Sturmian bounds for H₇⁶⁺ as a heptagon

Nuclei 1–7, each of charge 1, are fixed in order around a regular heptagon of side 2 about the origin of the xy plane, with 1 on the x axis. An electron in ℝ³, at distances r₁, …, r₇ from them, has H = −½Δ − 1/r₁ − … − 1/r₇ in atomic units. We enclose its ground energy E.

Bounds are rounded outwards (lower ones down, upper ones up). Gaps come from the printed bounds.

The point group D₇h makes all 7 sites equivalent. The table gives the distances Rᵢⱼ, the potential of the other charges Zⱼ, and ⟨H⟩ (rounded up) in each nucleus's own 1s orbital. Distances, overlaps and matrices are shown rounded, but used unrounded.
site | to 1 | to 2 | to 3 | to 4 | to 5 | to 6 | to 7 | Σ Zⱼ/Rᵢⱼ | 1s energy
1 | 0 | 2 | 3.60 | 4.49 | 4.49 | 3.60 | 2 | 2.00 | −2.44
Site 1 gives E ≤ −2.44, and merging all 7 units of charge gives E ≥ −24.5.

In the inner product of −½Δ + k²/2, k/rᵢ = Σₙ Pᵢₙ/n, where Pᵢₙ projects on the n² Sturmians of shell n about site i (hydrogen orbitals, all with exponent k). So H ≥ −k²/2 exactly when K = Σ ZᵢPᵢₙ/n is at most k (Birman–Schwinger). Past shell N, replacing 1/n by 1/(N+1) raises K and gives a lower bound on E, while replacing it by 0 gives an upper bound. As Σₙ Pᵢₙ = 1, either leaves a finite matrix.

For N = 1, K ≤ 3.5 + ½Σ ZᵢPᵢ₁, and that sum's nonzero eigenvalues are those of Mᵢⱼ = S(Rᵢⱼ)Zⱼ, with the overlap S(R) = (1+kR)e^(−kR). For a positive v, the top one lies between the least and greatest (Mv)ᵢ/vᵢ (Collatz–Wielandt). At k = 4.1, S(2) = 0.0025 and the rest are under 0.0005. Each row sums to 1 + 2×0.0025 + …, which unrounded is at most 1.006. So K ≤ 3.5 + 1.006/2 ≤ 4.1, and E ≥ −8.405.
For the upper bound, K ≥ Σ ZᵢPᵢ₁. At k = 1.45, S(2) = 0.215, S(3.60) = 0.033 and S(4.49) = 0.011. Each row sums to 1 + 2×0.215 + 2×0.033 + 2×0.011, which unrounded is at least 1.518. So K reaches 1.518 ≥ 1.45, and E ≤ −1.05125.

For N = 2, K ≤ 7/3 + Σ Zᵢ(2Pᵢ₁/3 + Pᵢ₂/6). The ground state is positive, hence symmetric, which leaves 3 functions: the 1s, the 2s and the 2p that points away from the centroid, each summed over equivalent sites and divided by the root of their number. With w = kR, overlaps along a bond are e^(−w) times −2w²/3 (1s, 2s), 1+w−2w²/3+w³/3 (2s, 2s), 2w(1+w)/3 (1s, facing 2p), w(1+w−w²)/3 (2s, facing 2p), 1+w−w³/3 (parallel 2pσ) and 1+w+w²/3 (2pπ). At k = 3.05, let G be the Gram matrix, and d be 3.05 − 7/3 divided by 2Zᵢ/3 or Zᵢ/6. Then G ≤ diag(d) proves K ≤ k.
G | 1s | 2s | 2p | d
1s | 1.032 | −0.114 | −0.059 | 1.075
2s | −0.114 | 1.274 | 0.131 | 4.3
2p | −0.059 | 0.131 | 1.140 | 4.3
diag(d) − G has the positive pivots 0.0427, 2.72 and 3.05, so E ≥ −4.65125.

More shells, with k tuned, give these bounds in interval arithmetic. Only functions invariant under D₇h are needed, as the ground state is positive.
N | functions | tail 7/(N+1) | lower | upper | gap/(−E) | time
1 | 1 | 7/2 | −8.02 | −1.10 | 246% | 20 ms
2 | 3 | 7/3 | −4.59 | −1.55 | 108% | 20 ms
3 | 7 | 7/4 | −3.42 | −2.02 | 50% | 20 ms
4 | 13 | 7/5 | −3.02 | −2.40 | 22% | 20 ms
6 | 34 | 1 | −2.85 | −2.73 | 4.3% | 20 ms
8 | 70 | 7/9 | −2.829 | −2.794 | 1.2% | 30 ms
12 | 203 | 7/13 | −2.8197 | −2.8099 | 0.35% | 0.1 s
16 | 444 | 7/17 | −2.8176 | −2.8133 | 0.15% | 0.5 s
20 | 825 | 1/3 | −2.8169 | −2.8147 | 0.078% | 2.4 s
From N = 12 to 20 the gap falls like N^−2.9. The upper bound passes site 1's −2.44 by N = 6. An uncertified Ritz calculation in 337 Gaussians gives −2.8160.

A cut only misprices the weight beyond it. Here, uncertified, are the N = 20 trial state's weights ⟨Pᵢₙ⟩ in percent, the Gaussians' ⟨1/rᵢ⟩ = −∂E/∂Zᵢ, and the same derivative of the N = 2 lower bound.
site | n=1 | 2 | 3 | 4 | 5 | 6 | n>6 | ⟨1/rᵢ⟩ | at N=2
1 | 9.2 | 14.0 | 18.7 | 20.1 | 16.5 | 11.4 | 10.1 | 0.471 | 1.25
So ⟨−½Δ⟩ ≈ −2.816 + 7×0.471 ≈ 0.48.

Multiplying every length by t, at N = 20, with the nuclear repulsion U ≥ 7.000/t:
t | E | gap/(−E) | E + U at least
0.25 | [−8.22776, −8.22691] | 0.010% | 19.7
0.5 | [−4.9403, −4.9390] | 0.026% | 9.05
0.75 | [−3.5707, −3.5691] | 0.045% | 5.76
1 | [−2.8169, −2.8147] | 0.078% | 4.18
1.25 | [−2.3405, −2.3374] | 0.13% | 3.25
1.5 | [−2.0137, −2.0092] | 0.22% | 2.65
2 | [−1.6000, −1.5909] | 0.57% | 1.90
E rises with t (Lieb–Simon), so each row's lower bound holds out to the next, starting from −24.5 at t = 0. That keeps E + U above hydrogen's −0.5 for all t ≤ 2.